Enclosing the natural occupation numbers of OB₂

OB₂ is linear, in the order B–O–B along z. It has B–O = 1.32 Å. Ĥ is the Coulomb Hamiltonian of 10 electrons (8 more are frozen) in 10 orbitals: 2σu² 1πu⁴ 4σg² 3σu² of Hartree–Fock (RHF) in cc-pVDZ, and the lowest 5 of the 6 virtual combinations closest to the STO-3G space. Its rounded integrals define a finite-basis problem, not the continuum one. Energies are in mEh, with totals counted from E(RHF) = −124.177 Eh. The Fock levels are 2σu −932 (66% on O), 1πu −663 (83% on O), 4σg −415 (98% on B), 3σu −385 (96% on B), 1πg 145 (100% on B), 2πu 275 (83% on B) and 5σg 527 (74% on B). Percentages are uncertified weights of orbitals on sets of like atoms and, below, of vectors in excitations i → a of the RHF determinant (only the largest are listed).

ψ is the lowest of 2552 ¹Ag states (in D₂h), and n₁ ≥ … ≥ n₁₀ are the eigenvalues of its spin-summed one-electron density matrix. Given sharp floors L under its energy and β under the next level, bound them from the energies E and occupations of trial states φ: the normalized Møller–Plesset wavefunctions through a given order. Bounds are rounded outwards. Widths are taken from the printed bounds; other table entries, intermediate steps and diagnostics use unrounded values.

As an exception, sums of occupations come from their rounded bounds. The margin (±) from Weyl's inequality is rounded up.

The second ¹Ag level (39% 3σu² → 1πg²), rounded down, is β = 218. A verified Cholesky factorization of Ĥ − β plus a rank-one term proves that only ψ lies below it (this step needs the whole matrix, and is not timed below). A converged Temple bound gives L ≈ −75.9614. By Eckart, the angle between φ and ψ has sin²θ ≤ (E − L)/(β − L). Half of any orbital's occupation is a probability, sin²α, and no measurement separates two states by more than their angle, so α moves by at most θ. By min–max this holds for each n_k.

Order 3 lies 1.2874 above L, so θ ≤ arcsin √(1.2874/293.961) ≈ 0.06623. Its n₆ = 0.0357 has α = 0.1340, so ψ's lies between 2 sin²(0.1340 − θ) and 2 sin²(0.1340 + θ), in [0.009, 0.080]. Its n₅ = 1.9431 has α = 1.4013, so ψ's lies between 2 sin²(1.4013 − θ) and 2 sin²(1.4013 + θ), in [1.890, 1.979]. Weyl's inequality with the trace distance gives only n₆ = 0.0357 ± 0.133, which does not even prove it positive. The last column divides by the uncertified true n₆ = 0.0471.
φ | dimension | ms to find φ | E − L | θ ≤ | true θ (uncertified) | n₅ of φ | of ψ | n₆ of φ | of ψ | width/n₆
RHF | 1 | <0.1 | 76.0 | 0.534 | 0.31 | 2 | [1.483, 2] | 0 | [0, 0.517] | 11
order 1 | 58 | 11 | 16.3 | 0.238 | 0.16 | 1.9805 | [1.781, 2] | 0.0151 | [0, 0.204] | 4.3
order 2 | 889 | 22 | 4.35 | 0.122 | 0.080 | 1.9579 | [1.860, 1.999] | 0.0261 | [0, 0.110] | 2.3
order 3 | 2282 | 31 | 1.29 | 0.0663 | 0.042 | 1.9431 | [1.890, 1.979] | 0.0357 | [0.009, 0.080] | 1.5
order 4 | 2548 | 42 | 0.384 | 0.0362 | 0.022 | 1.9345 | [1.906, 1.958] | 0.0411 | [0.023, 0.065] | 0.89
order 6 | 2552 | 63 | 0.0344 | 0.0109 | 0.0059 | 1.9275 | [1.919, 1.936] | 0.0457 | [0.039, 0.053] | 0.30
order 8 | 2552 | 84 | 0.00319 | 0.00330 | 0.0016 | 1.9259 | [1.9233, 1.9284] | 0.0469 | [0.0448, 0.0489] | 0.087

With order 8's θ ≤ 0.00330:
occupation | φ's natural orbital | in φ | α | in ψ
n₁ | 94% 2σu | 1.9954 | 1.5227 | [1.9947, 1.9960]
n₂, n₃ | 100% 1πu | 1.9838 | 1.4808 | [1.9826, 1.9850]
n₄ | 94% 3σu | 1.9282 | 1.3802 | [1.9257, 1.9307]
n₅ | 100% 4σg | 1.9259 | 1.3770 | [1.9233, 1.9284]
n₆, n₇ | 100% 1πg | 0.0469 | 0.1537 | [0.0448, 0.0489]
n₈, n₉ | 100% 2πu | 0.0402 | 0.1422 | [0.0383, 0.0421]
n₁₀ | 100% 5σg | 0.0088 | 0.0662 | [0.0079, 0.0097]

The weak occupations, from n₆ on, add up to [0.174, 0.192], while 10 less the others gives [0.174, 0.192]. Between 0.02 and 1.98, a common rule for choosing active orbitals, lie n₄ to n₉, and provably no others. Lowering L by 0.1 would widen n₆ to [0.036, 0.059], by 1 to [0.018, 0.089] and by 10 to [0, 0.218].

Varying B–O, with new orbitals, order 8 gives:
B–O | E − L | β − L | θ ≤ | n₅ of φ | of ψ | n₆ of φ | of ψ
1.10 Å | 0.00152 | 308 | 0.00222 | 1.9373 (3σu) | [1.9357, 1.9389] | 0.0432 (1πg) | [0.0419, 0.0445]
1.32 Å | 0.00319 | 294 | 0.00330 | 1.9259 (4σg) | [1.9233, 1.9284] | 0.0469 (1πg) | [0.0448, 0.0489]
1.50 Å | 0.0828 | 288 | 0.0170 | 1.9158 (4σg) | [1.901, 1.929] | 0.0495 (1πg) | [0.039, 0.061]
1.80 Å | 33.0 | 258 | 0.366 | 1.9052 (4σg) | [1.389, 2] | 0.0604 (2πu) | [0, 0.530]
2.10 Å | – | – | no bound | – | – | – | –